One electron on the bare nuclei of C₅H₄N₂ (SMILES C#Cc1ncc[nH]1)

The 11 nuclei of C₅H₄N₂ are fixed by this idealized Z-matrix, in bohr and degrees:
C1
C2 C1 2.25
C3 C2 2.7 C1 180
N4 C3 2.5 C2 124
C5 N4 2.6 C3 106 C2 180
C6 C5 2.6 N4 111 C3 0
N7 C6 2.6 C5 105 N4 0
H8 C1 2 C2 180
H9 C5 2.05 N4 121 C3 180
H10 C6 2.05 C5 133 N4 180
H11 N7 1.9 C3 125 C2 0
One nonrelativistic electron in ℝ³ has H = −½Δ − Σ Zᵢ/rᵢ in atomic units. We enclose the deepest levels of this ion, C₅H₄N₂⁴⁷⁺.

Bounds are rounded outwards (lower ones down, upper ones up). Percentages come from the printed numbers.

Near a nucleus Z, the other 10 attract by Φ + U₁ + U₂ + …, where the multipole Uₗ has the angular mean square (Mₗrˡ)²/(2l+1), so M₁ is the field. Its 1s level should be near e = −Z²/2 − Φ. Distances are shown rounded, but all sums use them unrounded.
C1: Φ = 6/2.25 + 6/4.95 + 7/6.68 + 6/8.91 + 6/9.05 + 7/6.83 + 1/2 + 1/10.7 + 1/10.9 + 1/7.05 ≈ 8.116, so e ≈ −26.116. The fields, 1.2 from C2, 0.25 from H8, 0.24 from C3, 0.16 from N4 and 6 more, combine to M₁ = 1.65; M₂ = 0.759 and M₃ = 0.188.
C2: Φ = 6/2.25 + 6/2.7 + 7/4.59 + 6/6.69 + 6/6.84 + 7/4.74 + 1/4.25 + 1/8.53 + 1/8.69 + 1/5.33 ≈ 10.319, so e ≈ −28.319. The fields, 1.2 from C1, 0.82 from C3, 0.33 from N4, 0.31 from N7 and 6 more, combine to M₁ = 0.464; M₂ = 0.982 and M₃ = 0.107.
C3: Φ = 6/4.95 + 6/2.7 + 7/2.5 + 6/4.07 + 6/4.22 + 7/2.63 + 1/6.95 + 1/6.02 + 1/6.17 + 1/4.03 ≈ 12.515, so e ≈ −30.515. The fields, 1.1 from N4, 1.0 from N7, 0.82 from C2, 0.36 from C5 and 6 more, combine to M₁ = 0.858; M₂ = 0.714 and M₃ = 0.337.
N4: Φ = 6/6.68 + 6/4.59 + 6/2.5 + 6/2.6 + 6/4.29 + 7/4.21 + 1/8.60 + 1/4.06 + 1/6.30 + 1/6.02 ≈ 10.665, so e ≈ −35.165. The fields, 0.96 from C3, 0.89 from C5, 0.40 from N7, 0.33 from C6 and 6 more, combine to M₁ = 1.95; M₂ = 0.521 and M₃ = 0.237.
C5: Φ = 6/8.91 + 6/6.69 + 6/4.07 + 7/2.6 + 6/2.6 + 7/4.13 + 1/10.9 + 1/2.05 + 1/4.27 + 1/5.98 ≈ 10.721, so e ≈ −28.721. The fields, 1.0 from N4, 0.89 from C6, 0.41 from N7, 0.36 from C3 and 6 more, combine to M₁ = 1.82; M₂ = 0.547 and M₃ = 0.261.
C6: Φ = 6/9.05 + 6/6.84 + 6/4.22 + 7/4.29 + 6/2.6 + 7/2.6 + 1/11.0 + 1/4.19 + 1/2.05 + 1/4.04 ≈ 10.660, so e ≈ −28.660. The fields, 1.0 from N7, 0.89 from C5, 0.38 from N4, 0.34 from C3 and 6 more, combine to M₁ = 1.85; M₂ = 0.544 and M₃ = 0.255.
N7: Φ = 6/6.83 + 6/4.74 + 6/2.63 + 7/4.21 + 6/4.13 + 6/2.6 + 1/8.75 + 1/6.13 + 1/4.08 + 1/1.9 ≈ 10.906, so e ≈ −35.406. The fields, 0.89 from C6, 0.87 from C3, 0.40 from N4, 0.35 from C5 and 6 more, combine to M₁ = 1.59; M₂ = 0.547 and M₃ = 0.251.

Cutting space into disjoint balls and their exterior, with Neumann conditions, lowers every level. For a nucleus alone in a ball of radius d, the slopes of hydrogen's regular s and p solutions at Zd give floors, in units of Z²: N (d = 0.8) has its first two levels above −0.503×49 and −0.181×49; C (d = 0.9) has its first two levels above −0.504×36 and −0.183×36; H (d = 0.6) has no level under −2.557. In C3's ball the others attract by at most Σ Z/(distance − 0.9) ≈ 6/4.05 + 6/1.8 + 7/1.6 + 6/3.17 + 6/3.32 + 7/1.73 + 1/6.05 + 1/5.12 + 1/5.27 + 1/3.13, which rounds up to 17.9. The exterior's potential is harmonic, so it is lowest on some ball's surface. For each ball, here are that attraction, the floors under its first two levels, and the floor under the potential on its surface.
ball | others | first | second | surface
C1 | 11.1 | −29.3 | −17.7 | −17.8
C2 | 14.4 | −32.6 | −21.0 | −21.1
C3 | 17.9 | −36.1 | −24.5 | −24.6
N4 | 14.1 | −38.8 | −23.0 | −22.9
C5 | 15.0 | −33.2 | −21.6 | −21.7
C6 | 14.9 | −33.1 | −21.5 | −21.6
N7 | 14.6 | −39.3 | −23.5 | −23.4
H11 (the worst H) | 14.0 | −16.6 | – | −15.7
So at most 7 levels lie under ρ = −24.6, set by C3's surface, and the ground energy is at least −39.3, against −1152 for the united atom.

With that count, Temple's lower bound lies about σ²/(−24.6 − e) under the energy of a trial function with variance σ². A plain 1s has σ² ≈ M₁²/Z² + 9M₂²/2Z⁴ + 45M₃²/Z⁶. The factor 1 + Σ Uₗ(1/(lZ²) + r/((l+1)Z)), over l ≤ L, cancels those multipoles and gains about 9M₁²/4Z⁴ + 15M₂²/2Z⁶ + 525M₃²/8Z⁸.
C1: σ² ≈ 1.65²/36 + 0.759²/288 + 0.188²/1037 ≈ 0.078, and with every remainder bounded it is at most 0.079, costing 0.079/1.52 = 0.052. Polarizing gains 0.0047 + 9.3×10⁻⁵ + 1.4×10⁻⁶, and leaves σ² ≤ 0.0032, 0.00037, 0.00029 for L = 1, 2, 3.
C2: σ² ≈ 0.464²/36 + 0.982²/288 + 0.107²/1037 ≈ 0.0093, and with every remainder bounded it is at most 0.0096, costing 0.0096/3.72 = 0.0026. Polarizing gains 0.00037 + 0.00016 + 4.5×10⁻⁷, and leaves σ² ≤ 0.0036, 4.0×10⁻⁵, 3.6×10⁻⁵ for L = 1, 2, 3.
C3: σ² ≈ 0.858²/36 + 0.714²/288 + 0.337²/1037 ≈ 0.022, and with every remainder bounded it is at most 0.023, costing 0.023/5.92 = 0.0039. Polarizing gains 0.0013 + 8.2×10⁻⁵ + 4.4×10⁻⁶, and leaves σ² ≤ 0.0022, 0.00016, 3.5×10⁻⁵ for L = 1, 2, 3.
N4: σ² ≈ 1.95²/49 + 0.521²/534 + 0.237²/2614 ≈ 0.078, and with every remainder bounded it is at most 0.078, costing 0.078/10.6 = 0.0074. Polarizing gains 0.0036 + 1.7×10⁻⁵ + 6.4×10⁻⁷, and leaves σ² ≤ 0.00074, 0.00013, 9.8×10⁻⁵ for L = 1, 2, 3.
C5: σ² ≈ 1.82²/36 + 0.547²/288 + 0.261²/1037 ≈ 0.093, and with every remainder bounded it is at most 0.094, costing 0.094/4.12 = 0.023. Polarizing gains 0.0058 + 4.8×10⁻⁵ + 2.7×10⁻⁶, and leaves σ² ≤ 0.0018, 0.00038, 0.00029 for L = 1, 2, 3.
C6: σ² ≈ 1.85²/36 + 0.544²/288 + 0.255²/1037 ≈ 0.096, and with every remainder bounded it is at most 0.097, costing 0.097/4.06 = 0.024. Polarizing gains 0.0059 + 4.8×10⁻⁵ + 2.5×10⁻⁶, and leaves σ² ≤ 0.0019, 0.00039, 0.00031 for L = 1, 2, 3.
N7: σ² ≈ 1.59²/49 + 0.547²/534 + 0.251²/2614 ≈ 0.052, and with every remainder bounded it is at most 0.053, costing 0.053/10.8 = 0.0049. Polarizing gains 0.0024 + 1.9×10⁻⁵ + 7.2×10⁻⁷, and leaves σ² ≤ 0.00075, 7.6×10⁻⁵, 4.8×10⁻⁵ for L = 1, 2, 3.

Lehmann's method treats the 7 functions together: if (H−λ)(H−ρ) is negative on the span of m of them, m levels lie between λ and ρ. Terms between sites are bounded by Cauchy–Schwarz. This and Ritz's upper bounds take 1.0 s of interval arithmetic. The table has each level's enclosure without polarization, its widths before rounding as L grows, and the best enclosure.
level | near | L=0 | widths at L=1, 2, 3 | best | width/Φ
1 | N7 | [−35.4107, −35.4058] | 7×10⁻⁵, 6×10⁻⁶, 4×10⁻⁶ | [−35.408224, −35.408219] | 5×10⁻⁵%
2 | N4 | [−35.1724, −35.1649] | 7×10⁻⁵, 1×10⁻⁵, 8×10⁻⁶ | [−35.168535, −35.168525] | 9×10⁻⁵%
3 | C3 | [−30.5192, −30.5152] | 0.0004, 3×10⁻⁵, 6×10⁻⁶ | [−30.516679, −30.516672] | 6×10⁻⁵%
4 | C5 | [−28.744, −28.720] | 0.0005, 0.0001, 0.0001 | [−28.72656, −28.72645] | 0.001%
5 | C6 | [−28.684, −28.659] | 0.0005, 0.0001, 0.0001 | [−28.6659, −28.6657] | 0.002%
6 | C2 | [−28.3220, −28.3193] | 0.001, 1×10⁻⁵, 1×10⁻⁵ | [−28.31992, −28.31990] | 0.0002%
7 | C1 | [−26.168, −26.116] | 0.002, 0.0002, 0.0002 | [−26.1212, −26.1209] | 0.004%

The N levels spread over at least 0.239, from N7 up to N4. The C levels spread over at least 4.39, from C3 up to C1. To more digits C6's e is in [−28.6597546, −28.6597545], so level 5 lies between 0.00594 and 0.00615 below it. The balls' −39.3 was 11% too low.